Testing a bound from the variance for a hindered plane rotor

(a) A plane rotor has H = −d²/dθ² + V with V = cos θ + (1/4) cos 2θ + 2 cos 3θ, on 2π-periodic functions and in units of its rotational constant. E₀ is its lowest energy. The ground state has no node, so work among states even in θ. With c = cos θ ∈ [−1, 1], V = 8c³ + c²/2 − 5c − 1/4. The state ψ = 1 − c has mean energy η and variance σ². Let C = η − σ², which is Temple's formula with the free problem's first spacing. Prove or refute the claim E₀ ≥ C.
(b) As in (a), with V = cos θ + (1/2) cos 2θ + 2 cos 3θ (which becomes 8c³ + c² − 5c − 1/2).

Bounds are rounded outwards (lower ones down, upper ones up), and in the proof C is rounded towards E₀. Gaps and percentages come from the rounded numbers as printed.

(a) For ψ = 1 − c, Hψ = −8c⁴ + 15c³/2 + 11c²/2 − 23c/4 − 1/4. Averaging over the normalized measure, ⟨cⁿ⁺²⟩/⟨cⁿ⟩ = (n + 1)/(n + 2) and odd moments vanish, so ⟨c²⟩ = 1/2, ⟨c⁴⟩ = 3/8, ⟨c⁶⟩ = 5/16 and ⟨c⁸⟩ = 35/128. Then
  ‖ψ‖² = ⟨c² − 2c + 1⟩ = 1/2 + 1 = 3/2
  (ψ, Hψ) = ⟨8c⁵ − 31c⁴/2 + 2c³ + 45c²/4 − 11c/2 − 1/4⟩ = −93/16 + 45/8 − 1/4 = −7/16
  ‖Hψ‖² = ⟨64c⁸ − 120c⁷ − 127c⁶/4 + 349c⁵/2 − 52c⁴ − 67c³ + 485c²/16 + 23c/8 + 1/16⟩ = 35/2 − 635/64 − 39/2 + 485/32 + 1/16 = 211/64
so η = (−7/16)/(3/2) = −7/24 and σ² = (211/64)/(3/2) − (7/24)² = 1217/576. So C = −7/24 − (1217/576) = −1385/576 < −2.40. Temple's inequality would need a proof that the rest of the spectrum in this sector lies above −7/24 + 1 = 17/24.

For real W(θ), integrating ‖ψ′ + Wψ‖² by parts gives H = A†A + U, with A = d/dθ + W and U = V + W′ − W². As A†A ≥ 0, E₀ ≥ inf U, and a number lies under U if the difference can be written with no negative term. With W = ac² sin θ, U = a²c⁶ − a²c⁴ + (3a + 8)c³ + c²/2 − (2a + 5)c − 1/4, and inf U is largest near a = −2.00. For W = −2c² sin θ,
  W′ = 4c − 6c³ and W² = 4c⁴ − 4c⁶
  U = 4c⁶ − 4c⁴ + 2c³ + c²/2 − c − 1/4
  U + 223/243 = 4c⁶ − 4c⁴ + 2c³ + c²/2 − c + 649/972 = (c + 11/12)²[(c − 1/2)²[4(c − 5/12)² + 5/9] + (1/2)(c − 49/54)² + 145/16038] + (875/6336)(c + 11/18)² ≥ 0
so E₀ ≥ −223/243 > −0.92. That exceeds C, so the claim is true here.

Upper bound. The mean energy of any trial state is at least E₀. Take ψ = 1 − c, so that ψ′ = sin θ. Averaging over the normalized measure, ⟨cⁿ⁺²⟩/⟨cⁿ⟩ = (n + 1)/(n + 2) and odd moments vanish, so ⟨c²⟩ = 1/2 and ⟨c⁴⟩ = 3/8. Then
  norm = ⟨c² − 2c + 1⟩ = 1/2 + 1 = 3/2
  kinetic = ⟨−c² + 1⟩ = −1/2 + 1 = 1/2
  potential = ⟨8c⁵ − 31c⁴/2 + 2c³ + 41c²/4 − 9c/2 − 1/4⟩ = −93/16 + 41/8 − 1/4 = −15/16
and E₀ ≤ (1/2 − 15/16)/(3/2) = −7/24 < −0.29.

So −0.92 ≤ E₀ ≤ −0.29, a gap of 29% of the zero-point energy (2.16). Numerically (uncertified) E₀ ≈ −0.586. On the same scale the lower bound misses it by 15%, and the upper by 14%. C ≈ −2.405 lies below the numerical E₀ by 84% of that scale. The next level in this sector is near 0.770, against η ≈ −0.292.

(b) For ψ = 1 − c, Hψ = −8c⁴ + 7c³ + 6c² − 11c/2 − 1/2. Averaging over the normalized measure, ⟨cⁿ⁺²⟩/⟨cⁿ⟩ = (n + 1)/(n + 2) and odd moments vanish, so ⟨c²⟩ = 1/2, ⟨c⁴⟩ = 3/8, ⟨c⁶⟩ = 5/16 and ⟨c⁸⟩ = 35/128. Then
  ‖ψ‖² = ⟨c² − 2c + 1⟩ = 1/2 + 1 = 3/2
  (ψ, Hψ) = ⟨8c⁵ − 15c⁴ + c³ + 23c²/2 − 5c − 1/2⟩ = −45/8 + 23/4 − 1/2 = −3/8
  ‖Hψ‖² = ⟨64c⁸ − 112c⁷ − 47c⁶ + 172c⁵ − 33c⁴ − 73c³ + 97c²/4 + 11c/2 + 1/4⟩ = 35/2 − 235/16 − 99/8 + 97/8 + 1/4 = 45/16
so η = (−3/8)/(3/2) = −1/4 and σ² = (45/16)/(3/2) − (1/4)² = 29/16. So C = −1/4 − (29/16) = −33/16 < −2.06. Temple's inequality would need a proof that the rest of the spectrum in this sector lies above −1/4 + 1 = 3/4.

With W = ac² sin θ, U = a²c⁶ − a²c⁴ + (3a + 8)c³ + c² − (2a + 5)c − 1/2, and inf U is largest near a = −1.92. For W = −2c² sin θ,
  W′ = 4c − 6c³ and W² = 4c⁴ − 4c⁶
  U = 4c⁶ − 4c⁴ + 2c³ + c² − c − 1/2
  U + 4/5 = 4c⁶ − 4c⁴ + 2c³ + c² − c + 3/10 = (c − 1/2)²[4(c² + c/2 − 1/3)² + (2/3)(c + 1)²] + (5/36)(c + 2/5)² ≥ 0
so E₀ ≥ −4/5 = −0.8. That exceeds C, so the claim is true here.

Upper bound. Take ψ = 1 − c, so that ψ′ = sin θ. Averaging over the normalized measure, ⟨cⁿ⁺²⟩/⟨cⁿ⟩ = (n + 1)/(n + 2) and odd moments vanish, so ⟨c²⟩ = 1/2 and ⟨c⁴⟩ = 3/8. Then
  norm = ⟨c² − 2c + 1⟩ = 1/2 + 1 = 3/2
  kinetic = ⟨−c² + 1⟩ = −1/2 + 1 = 1/2
  potential = ⟨8c⁵ − 15c⁴ + c³ + 21c²/2 − 4c − 1/2⟩ = −45/8 + 21/4 − 1/2 = −7/8
and E₀ ≤ (1/2 − 7/8)/(3/2) = −1/4 = −0.25.

So −0.80 ≤ E₀ ≤ −0.25, a gap of 28% of the zero-point energy (1.99). Numerically (uncertified) E₀ ≈ −0.509. On the same scale the lower bound misses it by 15%, and the upper by 13%. C ≈ −2.063 lies below the numerical E₀ by 78% of that scale. The next level in this sector is near 0.774, against η ≈ −0.250.